An atom without the Pauli principle: 29 bosons around a charge 44

In atomic units and in the continuum, 29 bosons of unit mass around a fixed charge 44 have H = Σ (pᵢ²/2 − 44/rᵢ) + Σ 1/rᵢⱼ, with 406 pairs. Bound the lowest energy E.

Final and intermediate bounds are rounded outwards (lower ones down, upper ones up), with their coefficients rounded in the safe direction. Gaps and percentages come from the printed numbers.

1. No repulsion. All 29 can be in 1s, so E ≥ −29·44²/2 ≥ −28080.

2. Pair projections. Let Pᵢ project particle i on e^(−44r), outside which its energy is at least −242. Two particles in e^(−44r) have ⟨r₁₂⟩ = 35/704, so by Cauchy–Schwarz 1/rᵢⱼ ≥ (704/35)PᵢPⱼ. With n = Σ Pᵢ,
H ≥ −7018 − 726n + (352/35)n(n − 1).
Raising n lowers this while n < 1155/32, so the worst n is 29: E ≥ −7018 − 21054 + 8166.4 ≥ −19910.

3. Onsager's inequality with a fitted potential. The kernel (1 − e^(−μr))/r < 1/r is positive definite, and completing its square about a potential u(r)/r with u(0) = 0 gives Σ 1/rᵢⱼ ≥ Σ u(rᵢ)/rᵢ − ½∫(u′² + u″²/μ²)dr − 29μ/2. Choose a positive orbital φ with the cusp 44, and read off the Φ = u/r that makes it the ground state of p²/2 − 44/r + Φ. The rows are at and near φ's optimized power.
For φ = y^0.5·e^(−31r) with y = 1/(1 + 26r), the level is −480.5 and Φ = 741y + 253.5y². Then u′ = 487.5y² + 507y³, u″ = −26(975y³ + 1521y⁴) and dr = −dy/(26y²), so
∫u′² = (487.5²/3 + 487.5·253.5 + 0.8·253.5²)/26 ≤ 9778, ∫u″² = 26·(0.8·487.5² + 4·487.5·253.5 + 36·253.5²/7) ≤ 26390000,
and μ = 120 gives E ≥ −29·480.5 − 9778/2 − 26390000/(2·120²) − 1740 ≥ −21480.
For φ = y·e^(−27r) with y = 1/(1 + 17r), the level is −364.5 and Φ = 748y + 289y². Then u′ = 459y² + 578y³, u″ = −17(918y³ + 1734y⁴) and dr = −dy/(17y²), so
∫u′² = (459²/3 + 459·289 + 0.8·289²)/17 ≤ 15870, ∫u″² = 17·(0.8·459² + 4·459·289 + 36·289²/7) ≤ 19190000,
and μ = 100 gives E ≥ −29·364.5 − 15870/2 − 19190000/(2·100²) − 1450 ≥ −20920.
For φ = y²·e^(−22r) with y = 1/(1 + 11r), the level is −242 and Φ = 726y + 363y². Then u′ = 363y² + 726y³, u″ = −11(726y³ + 2178y⁴) and dr = −dy/(11y²), so
∫u′² = (363²/3 + 363·363 + 0.8·363²)/11 ≤ 25560, ∫u″² = 11·(0.8·363² + 4·363·363 + 36·363²/7) ≤ 14420000,
and μ = 100 gives E ≥ −29·242 − 25560/2 − 14420000/(2·100²) − 1450 ≥ −21970.

4. A trial state. All 29 in e^(−ζr), where ⟨1/r₁₂⟩ = 5ζ/8, have ⟨H⟩ = 29ζ²/2 − 1276ζ + 1015ζ/4. At ζ = 141/4, E ≤ −29·(141/4)²/2 = −576549/32 ≤ −18010.

Result: −19910 ≤ E ≤ −18010. Relative to the trial energy's rise above step 1, 10070, the gaps are 18.9% (pair projections) and 28.9% (Onsager, fitted orbital). The best product state has −18180 (uncertified), 1730 above the lower bound and 170 below the upper. For the power 1, the terms in μ come to about 2410, or 82.8% of that bound's gap of 2910.

Second case. 29 bosons of unit mass around a fixed charge 58 have H = Σ (pᵢ²/2 − 58/rᵢ) + Σ 1/rᵢⱼ, with 406 pairs.

1. No repulsion. All 29 can be in 1s, so E ≥ −29·58²/2 ≥ −48780.

2. Pair projections. Let Pᵢ project particle i on e^(−58r), outside which its energy is at least −841/2. Two particles in e^(−58r) have ⟨r₁₂⟩ = 35/928, so by Cauchy–Schwarz 1/rᵢⱼ ≥ (928/35)PᵢPⱼ. With n = Σ Pᵢ,
H ≥ −24389/2 − 2523n/2 + (464/35)n(n − 1).
Raising n lowers this while n < 3045/64, so the worst n is 29: E ≥ −24389/2 − 73167/2 + 10764.8 ≥ −38020.

3. Hulthén screening. With v = δ/(e^(δr) − 1), 29 bosons in the potential −58v have at least S = −(29/2)(58 − δ/2)² = −48778 + 841δ − 29δ²/8. A cloud with potential Q(1/r − v) turns p²/2 − 58/r into Q/58 of the screened operator plus 1 − Q/58 of the bare one, and each is filled separately. The kernel w = 1/r − v has a positive Fourier transform (Mathieu's inequality), and w(0) = δ/2. So the w-energy of 29 unit charges and a central −Q, self-energies included, isn't negative: Σ 1/rᵢⱼ ≥ QΣ w(rᵢ) − (29 + Q²)δ/4. The rows show the best Q from a scan of integers, and a few others.
Q = 14: E ≥ (7/29)S − (22/29)·48780 − (29/4 + 196/4)δ ≥ −48780 + 146.7δ − 0.875δ², at least −42640 for δ = 84.
Q = 20: E ≥ (10/29)S − (19/29)·48780 − (29/4 + 400/4)δ ≥ −48780 + 182.7δ − 1.25δ², at least −42110 for δ = 73.
Q = 29: E ≥ (1/2)S − (1/2)·48780 − (29/4 + 841/4)δ ≥ −48780 + 203δ − 1.813δ², at least −43100 for δ = 56.

4. Onsager's inequality with a fitted potential. The kernel (1 − e^(−μr))/r < 1/r is positive definite, and completing its square about a potential u(r)/r with u(0) = 0 gives Σ 1/rᵢⱼ ≥ Σ u(rᵢ)/rᵢ − ½∫(u′² + u″²/μ²)dr − 29μ/2.
For φ = y^0.3·e^(−46r) with y = 1/(1 + 40r), the level is −1058 and Φ = 1032y + 312y². Then u′ = 720y² + 624y³, u″ = −40(1440y³ + 1872y⁴) and dr = −dy/(40y²), so
∫u′² = (720²/3 + 720·312 + 0.8·312²)/40 ≤ 11890, ∫u″² = 40·(0.8·720² + 4·720·312 + 36·312²/7) ≤ 72560000,
and μ = 170 gives E ≥ −29·1058 − 11890/2 − 72560000/(2·170²) − 2465 ≥ −40350.
For φ = y^0.65·e^(−42.4r) with y = 1/(1 + 24r), the level is −898.88 and Φ = 1035.84y + 308.88y². Then u′ = 726.96y² + 617.76y³, u″ = −24(1453.92y³ + 1853.28y⁴) and dr = −dy/(24y²), so
∫u′² = (726.96²/3 + 726.96·308.88 + 0.8·308.88²)/24 ≤ 19880, ∫u″² = 24·(0.8·726.96² + 4·726.96·308.88 + 36·308.88²/7) ≤ 43480000,
and μ = 140 gives E ≥ −29·898.88 − 19880/2 − 43480000/(2·140²) − 2030 ≥ −39150.
For φ = y·e^(−40r) with y = 1/(1 + 18r), the level is −800 and Φ = 1044y + 324y². Then u′ = 720y² + 648y³, u″ = −18(1440y³ + 1944y⁴) and dr = −dy/(18y²), so
∫u′² = (720²/3 + 720·324 + 0.8·324²)/18 ≤ 27230, ∫u″² = 18·(0.8·720² + 4·720·324 + 36·324²/7) ≤ 33980000,
and μ = 130 gives E ≥ −29·800 − 27230/2 − 33980000/(2·130²) − 1885 ≥ −39710.

5. A trial state. All 29 in e^(−ζr), where ⟨1/r₁₂⟩ = 5ζ/8, have ⟨H⟩ = 29ζ²/2 − 1682ζ + 1015ζ/4. At ζ = 197/4, E ≤ −29·(197/4)²/2 ≤ −35170.

Result: −38020 ≤ E ≤ −35170. Relative to the trial energy's rise above step 1, 13610, the gaps are 20.9% (pair projections), 51.0% (Onsager, Hulthén cloud) and 29.2% (Onsager, fitted orbital). The best product state has −35330 (uncertified). For the power 0.65, the terms in μ come to about 3140, or 78.9% of that bound's gap of 3980.

Third case. 29 bosons of unit mass around a fixed charge 87 have H = Σ (pᵢ²/2 − 87/rᵢ) + Σ 1/rᵢⱼ, with 406 pairs.

1. No repulsion. All 29 can be in 1s, so E ≥ −29·87²/2 = −219501/2 ≥ −109760.

2. Pair projections. Let Pᵢ project particle i on e^(−87r), outside which its energy is at least −7569/8. Two particles in e^(−87r) have ⟨r₁₂⟩ = 35/1392, so by Cauchy–Schwarz 1/rᵢⱼ ≥ (1392/35)PᵢPⱼ. With n = Σ Pᵢ,
H ≥ −219501/8 − 22707n/8 + (696/35)n(n − 1).
Raising n lowers this while n < 9135/128, so the worst n is 29: E ≥ −219501/8 − 658503/8 + 16147.2 ≥ −93610.

3. Onsager's inequality with a fitted potential. The kernel (1 − e^(−μr))/r < 1/r is positive definite, and completing its square about a potential u(r)/r with u(0) = 0 gives Σ 1/rᵢⱼ ≥ Σ u(rᵢ)/rᵢ − ½∫(u′² + u″²/μ²)dr − 29μ/2.
For φ = y^0.2·e^(−75r) with y = 1/(1 + 60r), the level is −2812.5 and Φ = 1620y + 432y². Then u′ = 1188y² + 864y³, u″ = −60(2376y³ + 2592y⁴) and dr = −dy/(60y²), so
∫u′² = (1188²/3 + 1188·432 + 0.8·432²)/60 ≤ 18890, ∫u″² = 60·(0.8·1188² + 4·1188·432 + 36·432²/7) ≤ 248600000,
and μ = 260 gives E ≥ −29·2812.5 − 18890/2 − 248600000/(2·260²) − 3770 ≥ −96620.
For φ = y^0.4·e^(−71r) with y = 1/(1 + 40r), the level is −2520.5 and Φ = 1776y + 448y². Then u′ = 1328y² + 896y³, u″ = −40(2656y³ + 2688y⁴) and dr = −dy/(40y²), so
∫u′² = (1328²/3 + 1328·448 + 0.8·448²)/40 ≤ 33590, ∫u″² = 40·(0.8·1328² + 4·1328·448 + 36·448²/7) ≤ 193000000,
and μ = 240 gives E ≥ −29·2520.5 − 33590/2 − 193000000/(2·240²) − 3480 ≥ −95050.
For φ = y^0.8·e^(−69.4r) with y = 1/(1 + 22r), the level is −2408.18 and Φ = 1608.64y + 348.48y². Then u′ = 1260.16y² + 696.96y³, u″ = −22(2520.32y³ + 2090.88y⁴) and dr = −dy/(22y²), so
∫u′² = (1260.16²/3 + 1260.16·348.48 + 0.8·348.48²)/22 ≤ 48440, ∫u″² = 22·(0.8·1260.16² + 4·1260.16·348.48 + 36·348.48²/7) ≤ 80340000,
and μ = 200 gives E ≥ −29·2408.18 − 48440/2 − 80340000/(2·200²) − 2900 ≥ −97970.

4. A trial state. All 29 in e^(−ζr), where ⟨1/r₁₂⟩ = 5ζ/8, have ⟨H⟩ = 29ζ²/2 − 2523ζ + 1015ζ/4. At ζ = 313/4, E ≤ −29·(313/4)²/2 ≤ −88780.

Result: −93610 ≤ E ≤ −88780. Relative to the trial energy's rise above step 1, 20980, the gaps are 23.0% (pair projections) and 29.9% (Onsager, fitted orbital). The best product state has −88940 (uncertified). For the power 0.4, the terms in μ come to about 5160, or 82.3% of that bound's gap of 6270.